Ranking 5 shapes of H₅⁴⁺

Shape I: Sites 1–5 are fixed in the xy plane at (0,0), (1,0), (1,1), (2,1) and (3,1), in units of 1.4.
Shape II: Sites 1–5 are fixed at (0,0,1), (1,1,0), (1,1,2), (2,2,3) and (3,3,4), in units of 1.4/√3.
Shape III: Sites 1–5 are fixed in the xy plane at (0,0), (1,1), (3,1), (5,1) and (6,2), with x in units of 0.7 and y in units of 0.7√3.
Shape IV: Sites 1–5 are fixed in the xy plane at (0,0), (1,1), (3,1), (4,2) and (5,1), with x in units of 0.7 and y in units of 0.7√3.
Shape V: Sites 1–5 are fixed at (0,1,1), (1,1,0), (2,0,0), (2,1,1) and (3,2,1), in units of 1.4/√2.
Each site holds a proton. An electron in ℝ³ has H = −½Δ − Σ Zᵢ/rᵢ in atomic units, Zᵢ being the 5 charges and rᵢ its distances to them. How do I, II, III, IV and V rank by the ground energy E, and by E + U with the nuclear repulsion U?

Bounds are rounded outwards (lower ones down, upper ones up). Differences and the percentage come from the printed bounds.

First, each one's point group, its repulsion, and the upper bound from an atomic orbital exp(−Zᵢrᵢ) on the best site:
I (Cs): U = 4/1.4 + 2/√3.92 + 1/2.8 + 2/√9.8 + 1/√19.6 is in [5.089191, 5.089192]. Site 3 feels the potential 2/1.4 + 1/1.98 + 1/2.8 ≈ 2.29, and gives E ≤ −2.54.
II (Cs): U = 4/1.4 + 1/√(7.84/3) + 1/√(21.56/3) + 2/2.8 + 1/√15.68 + 1/4.2 is in [5.053675, 5.053676]. Site 3 feels the potential 2/1.4 + 1/1.62 + 1/2.8 ≈ 2.40, and gives E ≤ −2.62.
III (C₂h): U = 4/1.4 + 2/√5.88 + 1/2.8 + 2/√13.72 + 1/√23.52 is in [4.785217, 4.785218]. Site 3 feels the potential 2/1.4 + 2/2.42 ≈ 2.26, and gives E ≤ −2.52.
IV (Cs): U = 5/1.4 + 2/√5.88 + 1/2.8 + 2/√13.72 is in [5.293306, 5.293307]. Site 3 feels the potential 3/1.4 + 1/2.42 ≈ 2.56, and gives E ≤ −2.73.
V (C₁): U = 5/1.4 + 1/√3.92 + 3/√5.88 + 1/√9.8 is in [5.633122, 5.633123]. Site 4 feels the potential 3/1.4 + 1/1.98 ≈ 2.65, and gives E ≤ −2.80.

By Lieb's monotonicity theorem, E can't fall if none of the 10 distances shrinks.
E(IV) ≤ E(II): sending IV's sites 1–5 to II's 5, 4, 3, 2, 1 stretches R₁₃ from 2.42 to 2.8, R₁₄ from 3.70 to 3.96, R₁₅ from 3.70 to 4.2, R₂₄ from 2.42 to 2.68 and R₃₄ from 1.4 to 1.62.
E(IV) ≤ E(III): going from one to the other stretches R₁₅ from 3.70 to 4.85, R₂₄ from 2.42 to 2.8, R₂₅ from 2.8 to 3.70 and R₃₅ from 1.4 to 2.42.
E(V) ≤ E(III): going from one to the other stretches R₁₄ from 1.98 to 3.70, R₁₅ from 3.13 to 4.85, R₂₄ from 1.4 to 2.8 and R₂₅ from 2.42 to 3.70.

Write E = −k²/2. Relative to −½Δ + k²/2, each k/rᵢ has the eigenvalue 1/n on the nth shell of Sturmians (hydrogen orbitals with exponent k) about its site. Raising these to 1/(N+1) past shell N can only strengthen the attraction, and dropping them only weaken it, so finite matrices enclose E (Birman–Schwinger). The table has these enclosures, and how many of the 10 pairs they order.
N | I | II | III | IV | V | by E | by E+U | time
2 | [−3.35, −2.11] | [−3.36, −2.08] | [−3.27, −1.90] | [−3.43, −2.19] | [−3.51, −2.40] | 0 | 0 | 90 ms
4 | [−2.99, −2.77] | [−2.96, −2.71] | [−2.82, −2.56] | [−3.07, −2.86] | [−3.26, −3.15] | 5 | 3 | 0.1 s
6 | [−2.951, −2.910] | [−2.916, −2.862] | [−2.773, −2.719] | [−3.032, −2.990] | [−3.239, −3.216] | 9 | 9 | 0.3 s
9 | [−2.943, −2.931] | [−2.906, −2.893] | [−2.762, −2.748] | [−3.024, −3.012] | [−3.2330, −3.2255] | 10 | 9 | 2.3 s

N = 9 leaves open I/II in E + U. The ground state is invariant under its point group, and the same shells give a floor ρ under the second invariant level. So an invariant Gaussian trial function with variance σ² has Temple's E ≥ ⟨H⟩ − σ²/(ρ − ⟨H⟩).
I: 410 functions (16 s) give E ≤ ⟨H⟩ ≤ −2.938651 and σ² ≤ 5.53×10⁻⁵; with ρ = −2.39, E(I) ≥ −2.938651 − 5.53×10⁻⁵/0.548651 ≥ −2.93876.
II: 410 functions (16 s) give E ≤ ⟨H⟩ ≤ −2.9017038 and σ² ≤ 4.37×10⁻⁵; with ρ = −2.4, E(II) ≥ −2.9017038 − 4.37×10⁻⁵/0.5017038 ≥ −2.901791.

With the best bounds above, the differences in E are IV − V in [0.201, 0.221], I − IV in [0.073, 0.086], II − I in [0.03686, 0.03706] and III − II in [0.139, 0.154]. So V < IV < I < II < III. The widest enclosure is 3.0% of the least difference between V and III, 0.4635. The single orbitals wrongly put II below I. The differences in E + U are I − III in [0.113, 0.128], II − I in [0.00134, 0.00155], IV − II in [0.117, 0.130] and V − IV in [0.118, 0.139]. So III < I < II < IV < V. I beats II although its nuclei repel more.